A sum of squares for the transverse-field Ising model on an infinite chain with third-neighbour bonds

Each site has a spin ½ with Pauli matrices X, Y, Z, and a string is a product of these. H is the sum of h over all shifts of the site numbers. Enclose the ground-state energy per site, e₀, for
  (a) h = −4Z₁Z₂ − 2Z₁Z₄ − X₁
  (b) h = Z₁Z₂ + Z₁Z₄ − 4X₁

Bounds are rounded outwards (lower ones down, upper ones up). Unless stated otherwise, percentages come from the rounded numbers as printed.

(a) Giving each term its own lowest eigenvalue, e₀ ≥ −7. The aim is to write the energy as a constant plus squares A†A, whose means cannot be negative. H is unchanged by shifts. Average the ground state over them, and write ≃ between operators that then have equal means. In A†A, two strings with real coefficients leave a cross term only if they commute, and a relative factor i reverses that. Take
  A₁ = 6 − 2Z₁Z₄ − 4Z₄Z₅ − X₄
    A₁² = 57 − 24Z₁Z₄ − 48Z₄Z₅ − 12X₄ + 16Z₁Z₅ ≃ 57 − 24Z₁Z₄ − 48Z₁Z₂ − 12X₁ + 16Z₁Z₅
Let W = A₁², and compare it with the energy term by term:
operator | coefficient in W | in 12h
Z₁Z₂ | −48 | −48
Z₁Z₄ | −24 | −24
X₁ | −12 | −12
Z₁Z₅ | 16 | 0
1 | 57 | 0
So 12h ≃ W − 57 − 16Z₁Z₅. As ⟨W⟩ ≥ 0 and no string's mean exceeds 1 in size, e₀ ≥ (−57 − 16)/12 = −73/12 ≥ −6.0834.

For an upper bound, take the uniform mixture with Z₁Z₂ = Z₂Z₃ = 1, repeated every two sites. Only products of the fixed strings have nonzero means, so ⟨Z₁Z₄⟩ = ⟨Z₂Z₅⟩ = 1, ⟨X₁⟩ = ⟨X₂⟩ = 0. The terms of h and of its shift by 1 give e₀ ≤ [−4 − 2 − 4 − 2]/2 = −6.

Hence −6.0834 ≤ e₀ ≤ −6, a gap of 1.4% of the trial energy's depth below the spectrum's mean (at 0). A ring of 12 sites gives −6.042 (uncertified).

(b) Term by term, e₀ ≥ −6. Average as before. Take
  A₁ = 3 + 2Z₁Z₂ + Z₁Z₄ − 3X₁ − Z₁Z₅
    A₁² = 24 + 12Z₁Z₂ + 6Z₁Z₄ − 18X₁ − 6Z₁Z₅ + 4Z₂Z₄ − 4Z₂Z₅ − 2Z₄Z₅ ≃ 24 + 10Z₁Z₂ + 2Z₁Z₄ − 18X₁ − 6Z₁Z₅ + 4Z₁Z₃
  A₂ = 3Z₁ − Z₂ + 10Z₄ + 2Z₃ + Z₅ − 10iY₄
    A₂†A₂ = 215 − 6Z₁Z₂ + 60Z₁Z₄ + 12Z₁Z₃ + 6Z₁Z₅ − 20Z₂Z₄ − 4Z₂Z₃ − 2Z₂Z₅ + 40Z₃Z₄ + 20Z₄Z₅ − 200X₄ + 4Z₃Z₅ ≃ 215 + 50Z₁Z₂ + 58Z₁Z₄ − 4Z₁Z₃ + 6Z₁Z₅ − 200X₁
Let W = A₁² + A₂†A₂:
operator | in W | in 60h
Z₁Z₂ | 10 + 50 = 60 | 60
Z₁Z₄ | 2 + 58 = 60 | 60
X₁ | −18 − 200 = −218 | −240
Z₁Z₅ | −6 + 6 = 0 | 0
Z₁Z₃ | 4 − 4 = 0 | 0
1 | 24 + 215 = 239 | 0
So 60h ≃ W − 239 − 22X₁. Thus e₀ ≥ (−239 − 22)/60 = −4.35.

For an upper bound, take the state (unnormalized, with Z = 1 on ↑), repeated every two sites:
  3|↑↑⟩ + 3|↑↓⟩ + 4|↓↑⟩ + 3|↓↓⟩ on sites 2 and 5, with ⟨X₂⟩ = ⟨X₅⟩ = 42/43, ⟨Z₂⟩ = ⟨Z₂Z₅⟩ = −7/43, ⟨Z₅⟩ = 7/43
A term's mean is the product of its parts' means in the blocks. The terms of h and of its shift by 1 give e₀ ≤ [(7/43)·(−7/43) + (7/43)·(−7/43) − 4·(42/43) + (−7/43)·(7/43) − 7/43 − 4·(42/43)]/2 = −7448/1849 ≤ −4.0281.

Hence −4.35 ≤ e₀ ≤ −4.0281, a gap of 8.0% of the trial energy's depth below the spectrum's mean (at 0). A ring of 12 sites gives −4.144. Of the unrounded lower bound's slack in that ring, in shares rounded to add up, the squares in turn hold 38%, 53%, and the leftover terms 9%.